Band bottom of a base-centred orthorhombic array of quantum dots with space group Cccm

A particle in the infinite continuum has H = −∇²/(4π²) + V. The cell is spanned by perpendicular vectors of lengths 1, 0.8 and 1.25, with the extra translation (1/2, 1/2, 0). With centres in fractional coordinates, V = −1.5 in balls of radius 0.08 centred at (1/8, 1/8, 1/8), (1/8, 1/8, 7/8), (1/8, 7/8, 3/8), (1/8, 7/8, 5/8), (3/8, 3/8, 1/8), (3/8, 3/8, 7/8), (3/8, 5/8, 3/8) and (3/8, 5/8, 5/8); and V = 0 elsewhere. Bound its least energy E₀.

Bounds are rounded outwards (lower ones down, upper ones up), and each term in a sum's upper bound is rounded up. Percentage widths come from the printed numbers.

The balls fill f = 16×(4π/3)×0.08³ ≈ 0.0343146 of the cell. So ⟨V⟩ ≈ −0.051472, its variance is σ² ≈ 0.074558, and −1.5 ≤ E₀ ≤ −0.05147. Wave vectors are listed in the reciprocal basis, so exp(2πi G·r) is periodic for integers G = (h, j, l) with h + j even, and |G|² = h² + 1.5625j² + 0.64l². The ground state is periodic, and every wave but the constant has kinetic energy t = |G|² ≥ 0.64. Temple's bound fails, since 0.64 − 1.5 doesn't exceed ⟨V⟩. Capping all those t at 0.64 lowers H to 0.64 + V minus 0.64 times the projector on the constant. So E is a lower bound if 0.64 + V − E is positive, with harmonic mean at least 0.64. At E = −0.89674 that mean is 1/(0.0343146/0.03674 + 0.9656854/1.53674) ≈ 0.640048.

The Fourier coefficients are V(G) = V f F S, where F = 3(sin x − x cos x)/x³ at x = 2π|G| × radius, and S is the mean of exp(−2πi G·r) over the centres. Let w sum |V(G)|² over a set of equivalent G, so that by Parseval the w total σ². Among the first shells, it vanishes for (0, 0, 1), (0, 0, 2), (2, 0, 0), (2, 0, 1), (1, 1, 2) and (0, 0, 3). Off the constant, H ≥ t − 1.5, so by the Schur complement any E below −0.86 with Σ w/(t − 1.5 − E) ≤ ⟨V⟩ − E is a lower bound. Try E = −0.86001, with F and w calculated from unrounded values:

G | count | t | x | F | S | w | w/(t − 0.63999) ≤
(1, 1, 0) | 4 | 2.5625 | 0.80 | 0.937 | 0.5 | 0.002325 | 0.001210
(1, 1, 1) | 8 | 3.2025 | 0.90 | 0.921 | −0.354 | 0.002249 | 0.000878

The remaining 0.069984, or 94% of σ², has t ≥ 6.25 and adds at most 0.012475. The total, 0.014563, is under ⟨V⟩ − E ≥ 0.808538, so E₀ ≥ −0.86001, which beats −0.89674.

In real space, cut out a ball of radius 0.156 around each dot, with a free (Neumann) wall, which can only lower the energy. These don't overlap, and H ≥ 0 between them. At E = −0.21186 the radial solution sin(qr)/r has q ≈ 7.131, no node, and u′/u ≈ −1.386 at r = 0.08. The outer solution, with decay rate 2.892 and no slope at the wall, has the lower value −1.387 there. Joined, they make a positive u with Hu ≥ Eu, so E₀ ≥ −0.21186, which is better than −0.86001.

Now keep all waves below t = Λ, and write [g] for a function's matrix in them. Schur's bound subtracts ([V²] − [V]²)/(Λ − 1.5 − E) from [V]. Capping the kinetic energy at Λ replaces [V] by [1/(Λ + V − E)]⁻¹ − Λ + E, since a positive g is at least [1/g]⁻¹. Either way, E is a lower bound if t plus that matrix has no eigenvalue below E.

waves | Λ | Ritz (upper) | Schur | capped | width/(⟨V⟩ − E₀) | time
1 | 0.640 | −0.05 | −0.95 | −0.90 | 1.7×10⁴% | 3 ms
17 | 4 | −0.053 | −0.083 | −0.081 | 547% | 3 ms
43 | 8.32 | −0.053 | −0.064 | −0.064 | 215% | 5 ms
157 | 17.6 | −0.0555 | −0.0587 | −0.0586 | 61% | 25 ms
399 | 33.3 | −0.0562 | −0.0574 | −0.0573 | 21% | 0.2 s
979 | 61.6 | −0.05659 | −0.05692 | −0.05692 | 6.4% | 1.9 s

So −0.05692 ≤ E₀ ≤ −0.05659. The table's percentages take ⟨V⟩ − E₀ as 0.005118. From 157 waves on, the width falls about as Λ^−1.8. The Ritz state has kinetic energy 0.0056, and 4.1% of its weight in the balls, which fill 3.4%.

Second-order perturbation theory has Σw/t ≈ 0.000907 + 0.000702, plus at most 0.011198. Its energy, in [−0.06428, −0.05308], isn't placed on either side of E₀ by these bounds.

At other strengths:

V scaled by | ⟨V⟩ | capped, one wave | E₀ from 399 waves
−1 | 0.05147 | 0.01550 | [0.04667, 0.04738]
0.25 | −0.01287 | −0.02810 | [−0.013205, −0.013149]
1 | −0.05147 | −0.89674 | [−0.0573, −0.0562]
4 | −0.20589 | −5.38448 | [−0.338, −0.306]